N-representability conditions along a potential curve: starting from 6 electrons in 5 orbitals of the cation C=[NH+]Cl

We compare three geometries.
A. The cation CH₃ClN⁺ (SMILES C=[NH+]Cl). It lies in the xy plane. Bond lengths in Å: C–N 1.26; N–Cl 1.72.
B. The cation CH₃ClN⁺, with its N–Cl bond stretched from 1.72 to 2.30 Å. It lies in the xy plane. Bond lengths in Å: C–N 1.26.
C. The cation CH₃ClN⁺, with its N–Cl bond stretched from 1.72 to 3.25 Å. It lies in the xy plane. Bond lengths in Å: C–N 1.26.

We keep 6 electrons in 5 atom-centred combinations of RHF/6-31G* orbitals, and freeze the other 26. They are 1 = sp(N→Cl), 2 = sp(Cl→N), 3 = p(Cl), 4 = pz(C), 5 = pz(N). At B, 2 = p(Cl→N). At C, 2 = p(Cl→N).

H = Σ h_pq E_pq + ½ Σ (pq|rs)(E_pq E_rs − δ_qr E_ps), where E_pq = a_p†a_q + b_p†b_q, and a and b annihilate up and down electrons. Our bounds are for this finite model, defined by these rounded integrals, with h_pq = h_qp, (pq|rs) = (qp|rs) = (rs|pq) and all others zero. All energies are in millihartree. H leaves out the nuclear repulsion and the frozen electrons' energy, which change with the geometry, so only the gaps can be compared between geometries. Each integral is given at A/B/C.
h11 = −3322/−2908/−2804, h22 = −2788/−2410/−2140, h33 = −2550/−2297/−2042, h44 = −1940/−1831/−1734, h55 = −2929/−2672/−2533, h12 = −382/−127/−61, h13 = −9/−2/0, h23 = −10/−4/−1, h45 = −141/−141/−134
(11|11) = 882/781/775, (11|22) = 432/307/225, (11|33) = 333/253/181, (11|44) = 332/328/314, (11|55) = 688/650/640, (22|22) = 612/530/466, (22|33) = 503/475/449, (22|44) = 216/181/153, (22|55) = 337/255/203, (33|33) = 539/544/552, (33|44) = 195/160/126, (33|55) = 277/216/157, (44|44) = 616/624/621, (44|55) = 358/359/359, (55|55) = 732/728/725
(12|12) = 17/8/3, (13|13) = 2/1/0, (14|14) = 2/2/2, (15|15) = 62/56/75, (23|23) = 39/30/27, (24|24) = 1/1/1, (25|25) = 2/2/4, (34|34) = 1/0/0, (45|45) = 6/6/7
(11|12) = 18/0/−7, (11|13) = 2/0/0, (11|23) = 1/1/0, (11|45) = −16/−14/−17, (22|12) = 27/3/−5, (22|13) = 1/0/0, (22|45) = −3/−1/−1, (33|12) = 7/−3/−5, (33|13) = 1/0/0, (33|23) = −1/0/0, (33|45) = −2/0/0, (44|12) = 2/−1/−5, (44|13) = 5/2/0, (44|23) = 7/3/1, (44|45) = −3/−6/−7, (55|12) = 0/−8/−4, (55|45) = −10/−11/−12
(12|23) = 1/0/0, (12|45) = 1/1/0, (13|23) = 1/−1/−1, (13|45) = 1/0/0, (14|15) = −5/−4/−7, (14|25) = 0/0/−1, (15|24) = 2/1/0, (15|25) = 1/2/8, (23|45) = 1/0/0, (24|25) = 1/0/0

We want one set of conditions that bounds the energy E of the lowest singlet well at all three geometries. Which are needed where? The variational 2-RDM (two-electron reduced density matrix) lower bound, or bootstrap, is a semidefinite program. Its unknowns are the one- and two-body moments (expectation values), and it minimizes ⟨H⟩ under conditions that the true state meets. The moments that it finds, the minimizer, need not be those of any state. They can be taken real, and averaged over spin rotations and the changes of orbitals' signs that leave H unchanged. We start with the sum rules ⟨N⟩ = 6, ⟨E_pq N⟩ = 6⟨E_pq⟩ and ⟨S²⟩ = 0, and with ⟨O†O⟩ ≥ 0 for every O that removes two electrons (the P condition), adds two (Q) or moves one (G). At each step we try further conditions, going on to larger ones, up to a limit, if none gains much. We shortlist them by their results, and from that list keep the cheapest that lowers the largest gap at least three quarters as much as the best.

For orbital 1, say, α1 = a1†a1, β1 = b1†b1, α1′ = 1 − α1, n1 = E11, m1 = 2 − n1, q1 = n1 − 1, S1 is its spin, and z1 and s1 project on zero and single occupation. Numbers are computed in floating point unless they are called proved. Proved bounds are rounded outwards. Unproved energies and gains can be off by 1 in their last digit, as we round them so that they add up. Working uses the printed numbers, an expectation value given without working uses the unrounded moments, and a 0 may be a small number rounded.

The upper bounds come from trial states. Their main configurations are given as the number of electrons in each orbital, with their weights rounded down.
At A, the lowest singlet eigenvector is at −11469.605, with 11211 31.7%, 11202 23.3%, 20211 19.3%, 20202 10.3%, 02202 5.4%, 02211 5.3%.
At B, the lowest singlet eigenvector is at −10083.111, with 11211 36.6%, 11202 26.4%, 20211 19.0%, 20202 8.3%, 02202 2.5%, 11220 2.3%.
At C, the lowest singlet eigenvector is at −9499.274, with 20211 31.1%, 11211 25.7%, 11202 20.0%, 20202 12.3%, 20220 3.7%, 11220 1.5%.

Step 1. P, Q and G leave gaps of 1.627, 3.240 and 13.359.

We look at A. We show a few of the moments, rounded, in units of 10⁻⁴. We mostly pick ones that differ a lot from the trial state's, or that a test below depends on.
moment | meaning | trial state | minimizer
S1·S4 | spin correlation of sp(N→Cl) and pz(C) | −171 | −209
S1·S5 | spin correlation of sp(N→Cl) and pz(N) | 159 | 205
S2·S4 | spin correlation of sp(Cl→N) and pz(C) | 159 | 206
S2·S5 | spin correlation of sp(Cl→N) and pz(N) | −171 | −206
S4·S5 | spin correlation of pz(C) and pz(N) | −4224 | −4264
E23² | a pair from p(Cl) to sp(Cl→N) | −308 | −393
E51² | a pair from sp(N→Cl) to pz(N) | −69 | −84
Against the trial state, the minimizer changes the terms of H that move no electrons by −2.65. Among the others, it saves most on moving a pair from p(Cl) to sp(Cl→N) (−0.33).

To find the numbered tests, we scan thousands of simple inequalities at the minimizer, and pick a few that it breaks, favouring short ones with a large estimated gain.

Erdahl's T2 condition is ⟨O†O + OO†⟩ ≥ 0 for any sum O of products of a creator followed by two annihilators. The three-body terms cancel.
(1) This tests the spins and occupations of sp(Cl→N), pz(C) and pz(N) with the T2 operators u = E24a5 and v = E25a4, writing (u,v) for ⟨u†v + vu†⟩.
(u,u) = ⟨½ − ½ q2q4 − ½ q2q5 + ½ q4q5 − 2 S2·S4⟩ = 5000 − ½(311) − ½(−309) + ½(−4312) − 2(206) = 2431
(v,v) = ⟨½ − ½ q2q4 − ½ q2q5 + ½ q4q5 − 2 S2·S5⟩ = 5000 − ½(311) − ½(−309) + ½(−4312) − 2(−206) = 3255
(u,v) = ⟨−¼ + ¼ q2q4 + ¼ q2q5 − ¼ q4q5 + S2·S4 + S2·S5 − S4·S5⟩ = −2500 + ¼(311) + ¼(−309) − ¼(−4312) + 206 + (−206) − (−4264) = 2842.5
For O = 7u − 6v, (O,O) = 49(2431) + 36(3255) − 84(2842.5) = −2471, which is impossible. The trial state gives 1854.

We look at B.
moment | meaning | trial state | minimizer
m3 | holes in p(Cl) | 45 | 143
S1·S3 | spin correlation of sp(N→Cl) and p(Cl) | 0 | −51
S1·S5 | spin correlation of sp(N→Cl) and pz(N) | 286 | 326
E51² | a pair from sp(N→Cl) to pz(N) | −55 | −118
E51E24 | electrons from sp(N→Cl) to pz(N) and from pz(C) to p(Cl→N) | −4001 | −4177
Against the trial state, the minimizer changes the terms of H that move no electrons by −6.56. Among the others, it saves most on moving a pair from sp(N→Cl) to pz(N) (−0.35), then a pair from p(Cl) to p(Cl→N) (−0.26).

(2) This tests the amplitude for moving two electrons from sp(N→Cl) and pz(C) to p(Cl→N) and pz(N) with the T2 operators u = E15a4, v = E14a5 and w = E24a4.
(u,u) = ⟨½ − ½ q1q4 − ½ q1q5 + ½ q4q5 − 2 S1·S5⟩ = 2296
(v,v) = ⟨½ − ½ q1q4 − ½ q1q5 + ½ q4q5 − 2 S1·S4⟩ = 3579
(w,w) = ⟨½ − ½ s4 − ½ q2q4⟩ = 1895
(u,v) = ⟨−¼ + ¼ q1q4 + ¼ q1q5 − ¼ q4q5 + S1·S4 + S1·S5 − S4·S5⟩ = 2925
(u,w) = ⟨½ E51E24⟩ = −2089
(v,w) = ⟨−½ E21E54 − ½ E51E24⟩ = −2417
For O = 2u − v + w, (O,O) = 4(2296) + 3579 + 1895 − 4(2925) + 4(−2089) − 2(−2417) = −564, which is impossible. The trial state gives 68.

We look at C. The unit is now 10⁻³.
moment | meaning | trial state | minimizer
m3 | holes in p(Cl) | 61 | 434
q2 | excess electrons in p(Cl→N) | −429 | −28
z3 | p(Cl) empty | 15 | 64
q2m3 | excess electrons in p(Cl→N) times holes in p(Cl) | 49 | 407
E23² | a pair from p(Cl) to p(Cl→N) | −170 | −292
Against the trial state, the minimizer changes the terms of H that move no electrons by −67.33. Among the others, it saves most on moving a pair from p(Cl) to p(Cl→N) (−3.30), then a pair from sp(N→Cl) to pz(N) (−1.73).

(3) X = m3 − q2, or 3 less the electrons in p(Cl→N) and p(Cl), takes integer values, so X² ≥ X.
⟨X⟩ = ⟨m3 − q2⟩ = 434 − (−28) = 462
⟨X²⟩ = ⟨1 + m3 − s2 + 2 z3 − 2 q2m3⟩ = 1000 + 434 − 363 + 2(64) − 2(407) = 385
⟨½X(X − 1)⟩ = ½(385) − ½(462) = −38.5, which is impossible. The trial state gives 9. Mixing in 38.5/47.5 ≈ 81% of the trial state would repair it, so alone it can close at most that much of the gap.

(4) An odd number of electrons in p(Cl→N), p(Cl), pz(C) and pz(N) leaves a net spin. With Y = q2 − m3 − q4 − q5 and T = S2 + S3 + S4 + S5, Y + 2Tz is odd, so its square is at least 1, and averaging over rotations gives 3Y² + 4T² ≥ 3.
⟨Y²⟩ = ⟨3 + m3 − s2 + 2 z3 − s4 − s5 − 2 q2m3 − 2 q2q4 − 2 q2q5 + 2 m3q4 + 2 m3q5 + 2 q4q5⟩ = 3000 + 434 − 363 + 2(64) − 628 − 631 − 2(407) − 2(−67) − 2(−39) + 2(−152) + 2(−8) + 2(−324) = 370
⟨T²⟩ = ⟨¾ s2 + ¾ s3 + ¾ s4 + ¾ s5 + 2 S2·S3 + 2 S2·S4 + 2 S2·S5 + 2 S3·S4 + 2 S3·S5 + 2 S4·S5⟩ = ¾(363) + ¾(306) + ¾(628) + ¾(631) + 2(−19) + 2(−10) + 2(0) + 2(−41) + 2(−92) + 2(−406) = 310
⟨3Y² + 4T² − 3⟩ = 3(370) + 4(310) − 3000 = −650, which is impossible. The trial state gives 7.7.

T1 is like T2, but for products of three annihilators. Braces limit O to some orbitals. Three sets in braces give the orbitals for each of O's three factors. Doublet or quartet limits O to that spin. We can ask that a few orbitals have a positive reduced density matrix, with only the electron numbers and spins that the other orbitals can complete. Its higher moments are new unknowns, shared with any other condition on those orbitals.
A condition's cost is its number of Lagrange multipliers: one for an equation or inequality, and r(r + 1)/2 for each spin block with r rows, which makes 1000 for P, Q and G. Its gain is the rise in the bound when we add it and solve again.
To search for good orbitals for a type of condition, we estimate the gains of many choices at one geometry, solve with up to three of the most promising, and list the best at that geometry. Other candidates may just take the orbitals of a numbered test. In all we solve with 19 conditions, and list 12.
condition | cost | gain at A | gain at B | gain at C | largest gap
(4) alone | 1 | 0.000 | 0.068 | 3.456 | 9.903
(3) alone | 1 | 0.000 | 0.000 | 4.388 | 8.971
(2) with any coefficients | 6 | 0.227 | 0.503 | 0.000 | 13.359
quartet T1 on {1,2,3,4} | 10 | 0.000 | 0.000 | 0.000 | 13.359
density matrix of {2,3} | 15 | 0.000 | 0.000 | 4.388 | 8.971
T2 on {1,2}†{4}{4,5} | 24 | 0.543 | 0.802 | 0.000 | 13.359
T1 on {1,4,5} | 37 | 0.138 | 0.385 | 2.622 | 10.737
T1 on {5}{1,4}{2,4,5} | 51 | 0.285 | 0.894 | 3.609 | 9.750
(1) for every choice of orbitals | 60 | 0.125 | 0.087 | 0.000 | 13.359
density matrix of {2,4,5} | 91 | 0.818 | 0.837 | 1.052 | 12.307
density matrix of {1,2,5} | 91 | 0.979 | 0.917 | 1.039 | 12.320
density matrix of {1,2,3} | 91 | 0.026 | 0.280 | 8.390 | 4.969
We keep the density matrix of {1,2,3}, and the gaps become 1.601, 2.960 and 4.969.

Step 2. The largest gap is at C. The unit is now 10⁻⁴.
moment | meaning | trial state | minimizer
m3 | holes in p(Cl) | 611 | 3172
q1q5 | excess electrons in sp(N→Cl) times excess electrons in pz(N) | 848 | 552
S1·S3 | spin correlation of sp(N→Cl) and p(Cl) | −138 | −1417
S1·S5 | spin correlation of sp(N→Cl) and pz(N) | 249 | 406
E51² | a pair from sp(N→Cl) to pz(N) | −74 | −171

(5) This tests the spins and occupations of sp(N→Cl), pz(C) and pz(N) with the T1 operators u = b1a4a5 and v = a1a4b5.
(u,u) = ⟨β1α4α5 + β1′α4′α5′⟩ = ⟨¼ + ¼ q1q4 + ¼ q1q5 + ¼ q4q5 − ⅓ S1·S4 − ⅓ S1·S5 + ⅓ S4·S5⟩ = 2500 + ¼(−586) + ¼(552) + ¼(−3898) − ⅓(−406) − ⅓(406) + ⅓(−4551) = 0
(v,v) = ⟨α1α4β5 + α1′α4′β5′⟩ = ⟨¼ + ¼ q1q4 + ¼ q1q5 + ¼ q4q5 + ⅓ S1·S4 − ⅓ S1·S5 − ⅓ S4·S5⟩ = 2500 + ¼(−586) + ¼(552) + ¼(−3898) + ⅓(−406) − ⅓(406) − ⅓(−4551) ≈ 2763
(u,v) = ⟨−a1†b5†b1a5⟩ = ⟨⅔ S1·S5⟩ = ⅔(406) ≈ 271
For O = 12u − v, (O,O) = 144(0) + 2763 − 24(271) = −3741, which is impossible. The trial state gives 2328.

T2′ extends T2 by letting each of its two squares add its own single annihilators, on any of the same orbitals, to O.
(6) This tests the spins and occupations of sp(N→Cl), pz(C) and pz(N) with the T2′ operators u = a5E51, v = E41a4 and w = m5a1.
(u,u) = ⟨½ − ½ q5 + ½ s5 − 2 S1·S5⟩ = 5829
(v,v) = ⟨½ + ½ q4 + ½ s4 − 2 S1·S4⟩ = 7457
(w,w) = ⟨2 − 2 q5 − s5⟩ = 8338
(u,v) = ⟨−¼ − ¼ q4 + ¼ q5 + ¼ q4q5 + S4·S5⟩ = −6626
(u,w) = ⟨1 − q5 − ½ s5⟩ = 4169
(v,w) = ⟨−½ − ½ q4 + ½ q5 + ½ q4q5⟩ = −4150
For O = 13u + 11v − w, (O,O) = 169(5829) + 121(7457) + 8338 + 286(−6626) − 26(4169) − 22(−4150) = −16394, which is impossible. The trial state gives 13756.

We solve with 21 conditions, and list 11.
condition | cost | gain at A | gain at B | gain at C | largest gap
T1 on {1,2} | 3 | 0.000 | 0.000 | 0.000 | 4.969
(5) with any coefficients | 3 | 0.133 | 0.203 | 0.362 | 4.607
(6) with any coefficients | 6 | 0.132 | 0.200 | 0.229 | 4.740
density matrix of {1,4} | 15 | 0.000 | 0.000 | 0.000 | 4.969
T2 on {1,2} | 39 | 0.000 | 0.000 | 0.000 | 4.969
quartet T1 | 55 | 0.000 | 0.000 | 0.000 | 4.969
(6) for every choice of orbitals | 60 | 0.013 | 0.287 | 0.225 | 4.744
T2′ on {1,2}†{4}{5} | 81 | 0.203 | 0.364 | 0.136 | 4.833
T2 on {4,5}†{1,2}{4,5} | 172 | 0.870 | 1.240 | 0.936 | 4.033
density matrices of {1,2,4} and {1,4,5} | 182 | 1.378 | 2.599 | 3.402 | 1.567
T1 on {1,2,4,5} | 220 | 1.142 | 1.641 | 1.346 | 3.623
We keep the density matrices of {1,2,4} and {1,4,5}, and the gaps become 0.223, 0.361 and 1.567.

The non-parallelity error, the largest gap less the smallest, has gone from 11.732 to 1.344. For comparison, P, Q and G would leave 0.433, 1.371 and 7.196 with all of T1 at a cost of 875, or 0.033, 0.241 and 2.268 with all of T2′ at a cost of 10455.

For the conditions that we kept, the Lagrange multipliers write H as a constant plus terms with nonnegative expectation values (a sum-of-squares certificate, too long to print). Rounding them and the trial states, checking in exact arithmetic and rounding the result outwards proves −11469.829 ≤ E(A) ≤ −11469.605, −10083.473 ≤ E(B) ≤ −10083.111 and −9500.842 ≤ E(C) ≤ −9499.274.
Evaluating the certificate in the trial state shows where the remaining gap at C is, rounded so as to add up: 0.002 in P, 0.039 in Q, 0.672 in G, 0.071 in the density matrix of {1,2,3} and 0.783 in the density matrices of {1,2,4} and {1,4,5}.